Ground-state positivity for the XY model on a triangle

Each site has a spin ½ with Pauli matrices X, Y, Z, and a string is a product of these. Without a trial state, bound ⟨O⟩ from below in every ground state, for
  (a) H = −2X₁X₂ − 2X₁X₃ − 2X₂X₃ − Y₁Y₂ − Y₁Y₃ − 2Y₂Y₃
    O = X₂X₃
  (b) H = X₁X₂ + X₁X₃ + X₂X₃ − Y₁Y₂ − Y₁Y₃ − Y₂Y₃
    O = −X₁X₂

Lower bounds are rounded down. Percentages come from the rounded numbers as printed.

(a) No operator A can lower a ground state's energy E₀, so ⟨A†[H, A]⟩ = ⟨A†(H − E₀)A⟩ ≥ 0. Write Re for the Hermitian part. A commutator with H has mean 0 in any eigenstate. Take
  A₁ = 3X₂Y₃ + 8iX₁X₂Z₃ + 5X₁Y₃ + iY₁Y₂Z₃ + Y₁X₃
    [H, A₁] = −32X₁Y₃ − 30iZ₃ − 32X₂Y₃ − 4iZ₁X₂X₃ − 32iX₁X₂Z₃ + 10iZ₁Y₂Y₃ + 6iZ₁ + 6iY₁Z₂Y₃ + 12iZ₂ + 4Y₁X₃ + 4iY₁Y₂Z₃ + 2Y₂X₃
    Re(A₁†[H, A₁]) = −504 − 492X₁X₂ + 512X₂X₃ − 24Z₁Z₃ + 506X₁X₃ − 60Z₁Z₂ + 40Y₁Y₂ − 30Y₁Y₃ + 44Y₂Y₃
  A₂ = 5Y₁X₂Z₃ + 3Z₁X₂Y₃ + 7iZ₁Z₃ − 2iY₂Y₃ − 3iY₁Y₂
    [H, A₂] = −32iZ₁Z₃ + 32iY₁Y₃ − 28Y₁X₂Z₃ − 8X₁Z₂Y₃ − 28Z₁X₂Y₃ + 6X₁Y₂Z₃ + 16Z₁Y₂X₃ + 10iZ₂Z₃ − 12Y₁Z₂X₃ − 10iX₂X₃ − 6iX₁X₂ + 12iZ₁Z₂
    Re(A₂†[H, A₂]) = −448 + 504X₁X₂ + 508X₂X₃ − 508X₁X₃ + 26Z₁Z₂ + 4Y₁Y₂ − 8Y₂Y₃ + 68Y₁Y₃ − 10Z₁Z₃ + 28Z₂Z₃
  i[H, Y₁Z₂X₃]/2 = 2Z₁Z₂ − 2Y₁Y₂ + X₂X₃ − Z₂Z₃, whose mean is 0
  i[H, Y₁X₂Z₃]/2 = 2Z₁Z₃ − 2Y₁Y₃ − Z₂Z₃ + X₂X₃, whose mean is 0
Let W = Re(A₁†[H, A₁]) + Re(A₂†[H, A₂]) + 17(i[H, Y₁Z₂X₃]/2) + 17(i[H, Y₁X₂Z₃]/2), and compare it with O term by term:
operator | coefficient in W | in 1054·O
X₂X₃ | 512 + 508 + 17 + 17 = 1054 | 1054
X₁X₂ | −492 + 504 = 12 | 0
Z₁Z₃ | −24 − 10 + 17·2 = 0 | 0
X₁X₃ | 506 − 508 = −2 | 0
Z₁Z₂ | −60 + 26 + 17·2 = 0 | 0
Y₁Y₂ | 40 + 4 + 17·(−2) = 10 | 0
Y₁Y₃ | −30 + 68 + 17·(−2) = 4 | 0
Y₂Y₃ | 44 − 8 = 36 | 0
Z₂Z₃ | 28 + 17·(−1) + 17·(−1) = −6 | 0
1 | −504 − 448 = −952 | 0
So 1054·O = W + 952 − 12X₁X₂ + 2X₁X₃ − 10Y₁Y₂ − 4Y₁Y₃ − 36Y₂Y₃ + 6Z₂Z₃. As ⟨W⟩ ≥ 0 and no string's mean exceeds 1 in size, ⟨O⟩ ≥ (952 − 12 − 2 − 10 − 4 − 36 − 6)/1054 = 441/527 ≥ 0.8368.

Numerically (uncertified) the least mean is 0.882, of which the bound proves 95%.

(b) Squares have nonnegative means in any state. Take
  A₁ = Z₁ − iY₁X₂ + 4iX₁Y₂ + 3Z₁Y₂Y₃
    [H, A₁] = −2iY₁X₂ − 6Z₁ − 6Z₂ + 2Y₁Z₂Y₃ − 2iY₁X₃ + 2Z₁X₂X₃ − 8X₁Z₂X₃ − 8iX₁Y₂ − 8iX₁Y₃ − 8Z₁Y₂Y₃
    Re(A₁†[H, A₁]) = −60 − 14X₁X₂ − 4X₁X₃ − 28X₂X₃ − 6Z₂Z₃ + 50Y₁Y₂ + 64Y₁Y₃ − 56Y₂Y₃ − 6Z₁Z₂
  A₂ = 3X₁Y₂ − 9Y₁X₂ + 10iY₁Z₂Y₃
    [H, A₂] = −12iZ₂ − 12iZ₁ + 6iZ₁Y₂Y₃ − 18iZ₁X₂X₃ + 6iX₁Z₂X₃ + 20X₂Y₃ − 18iY₁Z₂Y₃ + 20Y₁X₂
    Re(A₂†[H, A₂]) = −360 − 12X₁X₂ + 272Y₁Y₂ − 282Y₁Y₃ − 162X₁X₃ − 18X₂X₃ − 60Z₁Z₃ + 362Y₂Y₃ + 60Z₁Z₂
  A₃ = 10X₁X₂ + 3X₁X₃ + 3X₂X₃ + 2Y₁Y₂ + 9Z₁Z₂
    A₃² = 203 + 60X₂X₃ + 60X₁X₃ − 40Z₁Z₂ − 180Y₁Y₂ − 18X₁X₂
  i[H, Z₁X₂Y₃]/2 = Y₁Y₃ − Z₁Z₃ + X₁X₂ − Z₁Z₂, whose mean is 0
  i[H, X₁Z₂Y₃]/2 = Y₂Y₃ − Z₂Z₃ − Z₁Z₂ + X₁X₂, whose mean is 0
Let W = 17Re(A₁†[H, A₁]) + 3Re(A₂†[H, A₂]) + 9A₃² − 180(i[H, Z₁X₂Y₃]/2) − 102(i[H, X₁Z₂Y₃]/2):
operator | in W | in 718·O
X₁X₂ | 17·(−14) + 3·(−12) + 9·(−18) − 180 − 102 = −718 | −718
X₁X₃ | 17·(−4) + 3·(−162) + 9·60 = −14 | 0
X₂X₃ | 17·(−28) + 3·(−18) + 9·60 = 10 | 0
Z₂Z₃ | 17·(−6) − 102·(−1) = 0 | 0
Y₁Y₂ | 17·50 + 3·272 + 9·(−180) = 46 | 0
Y₁Y₃ | 17·64 + 3·(−282) − 180 = 62 | 0
Y₂Y₃ | 17·(−56) + 3·362 − 102 = 32 | 0
Z₁Z₂ | 17·(−6) + 3·60 + 9·(−40) − 180·(−1) − 102·(−1) = 0 | 0
Z₁Z₃ | 3·(−60) − 180·(−1) = 0 | 0
1 | 17·(−60) + 3·(−360) + 9·203 = −273 | 0
So 718·O = W + 273 + 14X₁X₃ − 10X₂X₃ − 46Y₁Y₂ − 62Y₁Y₃ − 32Y₂Y₃. Thus ⟨O⟩ ≥ (273 − 14 − 10 − 46 − 62 − 32)/718 = 109/718 ≥ 0.1518.

Numerically the least mean is 0.244, of which the bound proves 62%.